Barta's bound for the XXZ model on a strip of 7 edge-sharing triangles

For 9 spins 1/2, H = Σ (−SᵢˣSⱼˣ − SᵢʸSⱼʸ − 0.5 SᵢᶻSⱼᶻ) over 15 bonds: 1–2, 1–3, 2–3, 2–4, 3–4, 3–5, 4–5, 4–6, 5–6, 5–7, 6–7, 6–8, 7–8, 7–9, 8–9. Bound the lowest energy E with total Sᶻ = 1/2, and the step from E to the lowest energy with Sᶻ = 3/2.

Bounds are rounded outwards (lower ones down, upper ones up) unless marked “about”, and the stars' minima are rounded down. Errors and the step's range come from the printed bounds.

Every exchange element is −1/2, though the graph has odd loops, so E ≥ min Hψ/ψ for any ψ > 0 on the 126 configurations with 4 spins down. If a counts antiparallel bonds, ψ = 1 has Hψ/ψ = −1.875 − 0.25a. As a is at most 11 and averages 15×2×4×5/(9×8) = 25/3, −4.625 ≤ E ≤ −3.958.

Take ψ = tᵃ with t = 1.06. Exchanging an antiparallel bond's spins adds −½t^(the change in a) to the diagonal energy. The worst configuration at each a:
a | configurations | down spins of the worst | Hψ/ψ
11 | 6 | {2,3,6,7} | 0.875 − ½(1 + 4t⁻¹ + 6t⁻²) ≥ −4.182
10 | 23 | {2,3,7,8} | 0.625 − ½(2t + 4 + 2t⁻¹ + 2t⁻²) ≥ −4.269
9 | 38 | {1,4,6,8} | 0.375 − ½(2t² + 2t + 3 + 2t⁻¹) ≥ −4.252
8 | 26 | {2,4,6,8} | 0.125 − ½(4t² + 4t) ≥ −4.243
7 | 18 | {1,6,7,8} | −0.125 − ½(t⁴ + 3t² + 2t + 1) ≥ −4.002
6 | 7 | {3,4,5,6} | −0.375 − ½(t⁴ + 2t³ + 2t² + t) ≥ −3.851
5 | 6 | {2,3,4,5} | −0.625 − ½(2t⁴ + 2t² + t) ≥ −3.542
3 | 2 | {1,2,3,4} | −1.125 − ½(2t⁴ + t²) ≥ −2.950
So E ≥ −4.269. Raising t worsens the row a = 9, and lowering it a = 10. Numerically, those values of a hold 34% and 26% of the true state's weight.

For comparison, a star of d bonds with Sᶻ = m has its lowest level at −Δ/4 − ½√((d+1)²/4 + (Δ² − 1)m²) if |m| ≤ (d − 1)/2, where Δ = −0.5 is the zz coupling. Its polarized states, at Δd/4, lie higher. H is half the sum of the stars of 2, 3 and 4 bonds around every site, with the minima 0.125 − ½√(1.5² − 0.75×0.5²), 0.125 − 4/4 and 0.125 − ½√(2.5² − 0.75×0.5²), so E ≥ ½(−2×0.594 − 2×0.875 − 5×1.107) = −4.2365.

The eigenvector certifies −4.04749 ≤ E ≤ −4.04748. Barta's and Rayleigh's bounds, each optimized, with parameters counted after symmetry and errors relative to that upper end:
  tᵃ (1 parameter): −4.264 (5.3%) and −4.021 (0.65%)
  a factor per bond and site (12 parameters): −4.169 (3.0%) and −4.0379 (0.24%)
  + pairs at distance 2 (17 parameters): −4.062 (0.36%) and −4.04742 (0.0015%)
  + all pairs (19 parameters): −4.0569 (0.23%) and −4.04743 (0.0012%)
Rayleigh's best t is about 1.108, and at its unrounded value Barta's bound is about −4.5.

With 3 spins down, such functions give [−3.8372, −3.83205]. So by them alone the step lies between −3.8372 + 4.04743 = 0.21023 and −3.83205 + 4.0569 = 0.22485. That sector's eigenvector certifies [−3.83208, −3.83207], and the two eigenvectors narrow the difference to [0.2154, 0.21542].